Casimir bounds for a Heisenberg magnet on a graph of twelve sites and 18 bonds

Site i has spin sᵢ and spin vector Sᵢ (ħ = 1). Enclose the lowest eigenvalue E₀ of
  (a) H = 2S₁·S₂ + 2S₁·S₃ + 2S₁·S₄ + 2S₁·S₅ + 2S₂·S₆ + 2S₃·S₇ + 2S₄·S₇ + S₄·S₈ + 2S₅·S₆ + S₅·S₉ + 2S₆·S₁₀ + 2S₆·S₁₁ + 2S₇·S₁₀ + 2S₇·S₁₁ + S₈·S₉ + S₈·S₁₂ + S₉·S₁₂ + S₁₁·S₁₂, with spin 2 on sites 1, 2, 3, 6, 7 and 10; 1 on sites 4, 5 and 11; 3/2 on sites 8, 9 and 12
  (b) H = S₁·S₂ + S₁·S₃ + 4S₁·S₄ + 4S₁·S₅ + S₂·S₆ + S₃·S₇ + 4S₄·S₇ + S₄·S₈ + 4S₅·S₆ + S₅·S₉ + S₆·S₁₀ + 4S₆·S₁₁ + S₇·S₁₀ + 4S₇·S₁₁ + S₈·S₉ + S₈·S₁₂ + S₉·S₁₂ + S₁₁·S₁₂, with spin 1 on sites 1, 4, 5, 6, 7 and 11; 1/2 on sites 2, 3, 8, 9, 10 and 12

(a) Giving each term its own lowest eigenvalue, E₀ ≥ −507/4. Larger blocks can do better, and the addition of angular momenta solves some of them.

If the spins of two groups of sites add up to p ≥ q, the scalar product of their spin vectors is at least −q(p + 1). Allowing stars (a site with some of its neighbours), write H as the sum of the left sides in
  (1/2)S₄·S₈ ≥ −(1/2)·1·(5/2) = −5/4
  (1/2)S₅·S₉ ≥ −5/4
  (1/2)S₁₁·S₁₂ ≥ −5/4
  2S₁·(S₂ + S₃ + S₄ + S₅) ≥ −2·2·7 = −28
  2S₆·(S₂ + S₅ + S₁₀ + S₁₁) ≥ −28
  2S₇·(S₃ + S₄ + S₁₀ + S₁₁) ≥ −28
  (1/2)S₈·(S₄ + S₉ + S₁₂) ≥ −(1/2)·(3/2)·5 = −15/4
  (1/2)S₉·(S₅ + S₈ + S₁₂) ≥ −15/4
  (1/2)S₁₂·(S₈ + S₉ + S₁₁) ≥ −15/4
The shared terms add up: 1/2 + 1/2 = 1 for S₄·S₈, S₅·S₉, S₁₁·S₁₂, S₈·S₉, S₈·S₁₂, S₉·S₁₂. So E₀ ≥ −99.

Over all pairs of a group with total spin S, Σ Sᵢ·Sⱼ = [S(S+1) − Σ sᵢ(sᵢ+1)]/2. Allowing fully connected groups, write H as the sum of the left sides in
  S₄·S₈ ≥ −1·(5/2) = −5/2
  S₅·S₉ ≥ −5/2
  S₁₁·S₁₂ ≥ −5/2
  2S₁·(S₂ + S₃ + S₄ + S₅) ≥ −28
  2S₆·(S₂ + S₅ + S₁₀ + S₁₁) ≥ −28
  2S₇·(S₃ + S₄ + S₁₀ + S₁₁) ≥ −28
  S₈·S₉ + S₈·S₁₂ + S₉·S₁₂ ≥ (3/4 − 3·(15/4))/2 = −21/4
So E₀ ≥ −387/4 = −96.75. Allowing bipartite blocks (two groups with every bond between them) gains nothing.

For an upper bound, take the state with
  S₁ + S₇ (spin 4) and S₄ coupled to spin 3 down, with scalar product −5 and ⟨S₁ᶻ⟩ = ⟨S₇ᶻ⟩ = −15/8, ⟨S₄ᶻ⟩ = 3/4
  S₂ + S₅ + S₁₀ + S₁₁ (spin 6) and S₆ coupled to spin 4 up, with scalar product −14 and ⟨S₂ᶻ⟩ = ⟨S₁₀ᶻ⟩ = 28/15, ⟨S₅ᶻ⟩ = ⟨S₁₁ᶻ⟩ = 14/15, ⟨S₆ᶻ⟩ = −8/5
  S₈ and S₉ + S₁₂ (spin 3) coupled to spin 3/2 down, with scalar product −6 and ⟨S₈ᶻ⟩ = 9/10, ⟨S₉ᶻ⟩ = ⟨S₁₂ᶻ⟩ = −6/5
  S₃ᶻ = 2
In a group of sites at its largest spin p, Sᵢ acts as sᵢ/p times the group's spin, and an inner bond gives sᵢsⱼ. The moments follow from a rule: if spins p and q are coupled to total spin S with Sᶻ = S, the first has the mean z component [S(S+1) + p(p+1) − q(q+1)]/(2S + 2). A bond between separate factors of the state gives ⟨Sᵢᶻ⟩⟨Sⱼᶻ⟩. This gives ⟨H⟩ = 2·(−15/8)·(28/15) + 2·(−15/8)·2 + 2·(−5/2) + 2·(−15/8)·(14/15) + 2·(−14/3) + 2·2·(−15/8) + 2·(−5/2) + (3/4)·(9/10) + 2·(−7/3) + (14/15)·(−6/5) + 2·(−14/3) + 2·(−7/3) + 2·(−15/8)·(28/15) + 2·(−15/8)·(14/15) − 3 − 3 + 9/4 + (14/15)·(−6/5) = −79.315.

Hence −96.75 ≤ E₀ ≤ −79.315, a gap of 22% of the trial energy's depth below the spectrum's mean (at 0).

(b) Term by term, E₀ ≥ −237/4.

Allowing stars, write H as the sum of the left sides in
  S₁·(S₂ + S₃ + S₄ + S₅) ≥ −1·4 = −4
  2S₄·(S₁ + S₇) ≥ −2·1·3 = −6
  S₄·(S₁ + S₇ + S₈) ≥ −1·(7/2) = −7/2
  (5/2)S₅·(S₁ + S₆) ≥ −(5/2)·1·3 = −15/2
  (1/2)S₅·(S₁ + S₆ + S₉) ≥ −(1/2)·1·(7/2) = −7/4
  S₆·(S₂ + S₅ + S₁₀ + S₁₁) ≥ −4
  S₇·(S₃ + S₄ + S₁₀ + S₁₁) ≥ −4
  (1/2)S₈·(S₉ + S₁₂) ≥ −(1/2)·(1/2)·2 = −1/2
  (1/2)S₉·(S₅ + S₈ + S₁₂) ≥ −(1/2)·(1/2)·3 = −3/4
  2S₁₁·(S₆ + S₇) ≥ −6
  S₁₁·(S₆ + S₇ + S₁₂) ≥ −7/2
  (1/2)S₁₂·(S₈ + S₉) ≥ −1/2
Here 1 + 2 + 1 = 4 for S₁·S₄, S₆·S₁₁, S₇·S₁₁; 1 + 5/2 + 1/2 = 4 for S₁·S₅; 2 + 1 + 1 = 4 for S₄·S₇; 5/2 + 1/2 + 1 = 4 for S₅·S₆; 1/2 + 1/2 = 1 for S₅·S₉, S₈·S₉, S₈·S₁₂, S₉·S₁₂. So E₀ ≥ −42.

Allowing fully connected groups, write H as the sum of the left sides in
  S₁·(S₂ + S₃ + S₄ + S₅) ≥ −4
  2S₄·(S₁ + S₇) ≥ −6
  S₄·(S₁ + S₇ + S₈) ≥ −7/2
  2S₅·(S₁ + S₆) ≥ −6
  S₅·(S₁ + S₆ + S₉) ≥ −7/2
  S₆·(S₂ + S₅ + S₁₀ + S₁₁) ≥ −4
  S₇·(S₃ + S₄ + S₁₀ + S₁₁) ≥ −4
  2S₁₁·(S₆ + S₇) ≥ −6
  S₁₁·(S₆ + S₇ + S₁₂) ≥ −7/2
  S₈·S₉ + S₈·S₁₂ + S₉·S₁₂ ≥ (3/4 − 3·(3/4))/2 = −3/4
Here 1 + 2 + 1 = 4 for S₁·S₄, S₁·S₅, S₆·S₁₁, S₇·S₁₁; 2 + 1 + 1 = 4 for S₄·S₇, S₅·S₆. So E₀ ≥ −165/4 = −41.25. Allowing bipartite blocks gains nothing.

For an upper bound, take the state with
  S₂ + S₅ + S₁₁ (spin 5/2) and S₆ coupled to spin 3/2 up, with scalar product −7/2 and ⟨S₂ᶻ⟩ = 21/50, ⟨S₅ᶻ⟩ = ⟨S₁₁ᶻ⟩ = 21/25, ⟨S₆ᶻ⟩ = −3/5
  S₄ and S₁ + S₇ + S₈ (spin 5/2) coupled to spin 3/2 down, with scalar product −7/2 and ⟨S₁ᶻ⟩ = ⟨S₇ᶻ⟩ = −21/25, ⟨S₄ᶻ⟩ = 3/5, ⟨S₈ᶻ⟩ = −21/50
  the singlet S₉·S₁₂ = −3/4
  S₁₀ᶻ = S₃ᶻ = 1/2
This gives ⟨H⟩ = (−21/25)·(21/50) + (−21/25)·(1/2) + 4·(−7/5) + 4·(−21/25)·(21/25) − 7/10 + (1/2)·(−21/25) + 4·(−7/5) − 7/10 + 4·(−7/5) + (−3/5)·(1/2) + 4·(−7/5) + (−21/25)·(1/2) + 4·(−21/25)·(21/25) − 3/4 = −32.1076.

Hence −41.25 ≤ E₀ ≤ −32.1076, a gap of 28% of the trial energy's depth below the spectrum's mean (at 0).